Handy–Bessis bounds for the potential 0.5/r − 2r⁴ inside a hard wall at r = 3 (two dimensions, ℓ = 1)

A particle in two dimensions has H = p² + V(r) inside a hard wall at r = 3, with V = 0.5/r − 2r⁴ and ħ = 2m = 1. Its angular momentum is ℓ = 1. Bound the lowest level of this sector, E₀.

Bounds, including derived ones, are rounded outwards (lower ones down, upper ones up). Widths and widening factors come from the printed numbers.

The reduced radial function u obeys −u″ + Uu = Eu, with U = 0.75r⁻² + 0.5r⁻¹ − 2r⁴, and vanishes at the origin like r^(3/2). The lowest state has no node, so μₜ = ∫rᵗ Gu dr, with G = r^(3/2), are the moments of a positive measure. For a test function Gh, (H − E)Gh = GR with
  R = −h″ − 3r⁻¹h′ + (−2r⁴ + 0.5r⁻¹ − E)h.
At E = E₀, ∫GRu dr = −σh(3), where σ = r^(3/2) |u′| at r = 3. Taking h = rᵗ gives
  −2μₜ₊₄ − Eμₜ + 0.5μₜ₋₁ − t(t + 2)μₜ₋₂ + σ·3ᵗ = 0
With μ₀ = 1, in terms of E, μ₁, μ₋₁, μ₂, μ₃ and μ₄,
  σ = E − 0.5μ₋₁ + 2μ₄
  μ₅ = 0.25 + 1.5E − 0.5Eμ₁ − 2.25μ₋₁ + 3μ₄
  μ₆ = −4 + 4.5E + 0.25μ₁ − 2.25μ₋₁ − 0.5Eμ₂ + 9μ₄
  μ₇ = 13.5E − 7.5μ₁ − 6.75μ₋₁ + 0.25μ₂ − 0.5Eμ₃ + 27μ₄

Their Hankel matrix must be positive, also when weighted by 3r⁻¹ − 1. For instance,
  μ₃μ₅ − μ₄² = 0.25μ₃ + 1.5Eμ₃ − 0.5Eμ₁μ₃ + 3μ₃μ₄ − 2.25μ₃μ₋₁ − μ₄² ≥ 0
  μ₄μ₆ − μ₅² = (−1 − 12E − 36E² + 4Eμ₁ + 24E²μ₁ − 88μ₄ − 72Eμ₄ + 18μ₋₁ + 108Eμ₋₁ − 4E²μ₁² + 4μ₁μ₄ + 48Eμ₁μ₄ − 36Eμ₁μ₋₁ − 8Eμ₂μ₄ + 180μ₄μ₋₁ − 81μ₋₁²)/16 ≥ 0
Where that fails, some h has R > 0 and is not negative at a wall, which the integral above forbids at E₀. At E = −97,
  h = −r⁴ + 37r² − 121r + 111.01
  h′ = −4r³ + 74r − 121
  h″ = −12r² + 74
  R = 2r⁸ − 74r⁶ + 242r⁵ − 319.02r⁴ − 0.5r³ + 3613r² − 11718.5r + 10411.47 + 418.505r⁻¹
R is positive for 0 < r < 3, with minimum 0.46 at r ≈ 2.81. As h > 0 too, the local energy E + R/h exceeds E, and E₀ > −97 (Barta).
At E = −89,
  h = r⁶ − 15r⁵ + 93.3r⁴ − 308.2r³ + 570.606r² − 561.75r + 229.89603
  h′ = 6r⁵ − 75r⁴ + 373.2r³ − 924.6r² + 1141.212r − 561.75
  h″ = 30r⁴ − 300r³ + 1119.6r² − 1849.2r + 1141.212
  R = −2r¹⁰ + 30r⁹ − 186.6r⁸ + 616.4r⁷ − 1052.212r⁶ − 211r⁵ + 7788.40794r⁴ − 26858.15r³ + 48390.634r² − 45087.447r + 15615.02367 + 1800.198015r⁻¹
R is positive for 0 < r < 3, with minimum 0.0014 at r ≈ 2.81. Also h > 0, so E₀ > −89.
At E = −76,
  h = −r⁶ + 10r⁵ − 29r⁴ − 20.4r³ + 264.1r² − 493.13r + 301.291
  h′ = −6r⁵ + 50r⁴ − 116r³ − 61.2r² + 528.2r − 493.13
  h″ = −30r⁴ + 200r³ − 348r² − 122.4r + 528.2
  R = 2r¹⁰ − 20r⁹ + 58r⁸ + 40.8r⁷ − 604.2r⁶ + 1745.76r⁵ − 2753.582r⁴ − 1914.9r³ + 20757.4r² − 37039.83r + 20538.751 + 1630.0355r⁻¹
R is positive for 0 < r < 3, with minimum 0.0049 at r ≈ 2.59. Here h(3) = 0.001, and h changes sign at r ≈ 2.39 and just inside the wall. Kept only where h < 0, so that hR < 0, the test function is a trial state of energy below E, so E₀ < −76.
At E = −85.7,
  h = −r⁸ + 10r⁷ − 10r⁶ − 286r⁵ + 1784.2r⁴ − 5042.9r³ + 7789r² − 6391.95r + 2191.9501
  h′ = −8r⁷ + 70r⁶ − 60r⁵ − 1430r⁴ + 7136.8r³ − 15128.7r² + 15578r − 6391.95
  h″ = −56r⁶ + 420r⁵ − 300r⁴ − 5720r³ + 21410.4r² − 30257.4r + 15578
  R = 2r¹² − 20r¹¹ + 20r¹⁰ + 572r⁹ − 3654.1r⁸ + 10942.3r⁷ − 16350r⁶ − 12361.3r⁵ + 148859.0398r⁴ − 421274.43r³ + 622175.05r² − 468252.115r + 122342.14857 + 20271.82505r⁻¹
R is positive for 0 < r < 3, with minimum 0.0059 at r ≈ 2.88. Here h(3) = 0.0001, and h changes sign at r ≈ 2.16 and just inside the wall, so E₀ < −85.7.
The table has the best bounds found as more moments are used, each with an exactly checked h. Diagonalization guides the search for E. The interval's width is relative to the first excitation energy in this sector, E₁ − E₀ ≈ 43.7.

moments up to | matrix size | E₀ | width | seconds
r⁴ | 3 | ≥ −163 | — | 0.03
r⁶ | 4 | ≥ −128 | — | 0.04
r⁸ | 5 | [−94, −14] | 1.8 | 0.07
r¹⁰ | 6 | [−88.5, −78] | 0.24 | 0.06
r¹² | 7 | [−87.7, −85.9] | 0.041 | 0.07
r¹⁴ | 8 | [−86.93, −86.41] | 0.012 | 0.08
r¹⁶ | 9 | [−86.594, −86.542] | 0.0012 | 0.1
r²⁰ | 11 | [−86.5728, −86.5709] | 4.3×10⁻⁵ | 0.1
r²⁴ | 13 | [−86.57214, −86.57199] | 3.4×10⁻⁶ | 0.2
r²⁸ | 15 | [−86.5720579, −86.5720527] | 1.2×10⁻⁷ | 0.3

With moments up to r¹²: leaving out the matrix weighted by 3r⁻¹ − 1 widens the interval to [−94, −83.4], by a factor of 5.9.

E₀ is concave in the coefficient of r⁻¹ in V, with slope ⟨r⁻¹⟩. The same method gives E₀ ≥ −86.646165 at 0.3 and E₀ ≥ −86.497952 at 0.7. The chords to E₀ ≤ −86.5720527 at 0.5 put ⟨r⁻¹⟩ in [0.370503, 0.370562], and diagonalization gives 0.370532.

Let E* be the lowest level for ℓ = 2. With test functions r^(5/2) h, and now μₜ = ∫rᵗ r^(5/2) u dr and σ = r^(5/2) |u′| at r = 3,
  R = −h″ − 5r⁻¹h′ + (−2r⁴ + 0.5r⁻¹ − E)h
  −2μₜ₊₄ − Eμₜ + 0.5μₜ₋₁ − t(t + 4)μₜ₋₂ + σ·3ᵗ = 0
  σ = E − 0.5μ₋₁ + 2μ₄
  μ₅ = 0.25 + 1.5E − 0.5Eμ₁ − 3.25μ₋₁ + 3μ₄
  μ₆ = −6 + 4.5E + 0.25μ₁ − 2.25μ₋₁ − 0.5Eμ₂ + 9μ₄
At E = −88,
  h = r⁶ − 15r⁵ + 93.4r⁴ − 309.24r³ + 574.64r² − 568.667r + 234.32102
  h′ = 6r⁵ − 75r⁴ + 373.6r³ − 927.72r² + 1149.28r − 568.667
  h″ = 30r⁴ − 300r³ + 1120.8r² − 1855.44r + 1149.28
  R = −2r¹⁰ + 30r⁹ − 186.8r⁸ + 618.48r⁷ − 1061.28r⁶ − 182.166r⁵ + 7683.05796r⁴ − 26491.42r³ + 47424.9r² − 43261.336r + 13440.23626 + 2960.49551r⁻¹
R is positive for 0 < r < 3, with minimum 9.4×10⁻⁴ at r ≈ 2.80. Also h > 0, so E* > −88.
At E = −80,
  h = −r⁶ + 10r⁵ − 28r⁴ − 31.4r³ + 309.1r² − 574.277r + 355.7314
  h′ = −6r⁵ + 50r⁴ − 112r³ − 94.2r² + 618.2r − 574.277
  h″ = −30r⁴ + 200r³ − 336r² − 188.4r + 618.2
  R = 2r¹⁰ − 20r⁹ + 56r⁸ + 62.8r⁷ − 698.2r⁶ + 1948.054r⁵ − 2886.4628r⁴ − 2976r³ + 25608.3r² − 45128.21r + 24462.1735 + 3049.2507r⁻¹
R is positive for 0 < r < 3, with minimum 0.0053 at r ≈ 2.63. Here h(3) = 0.0004, and h changes sign at r ≈ 2.39 and just inside the wall, so E* < −80.
Moments up to r²⁸ put E* in [−86.1590850, −86.1590832], and E* − E₀ in [0.4129677, 0.4129747].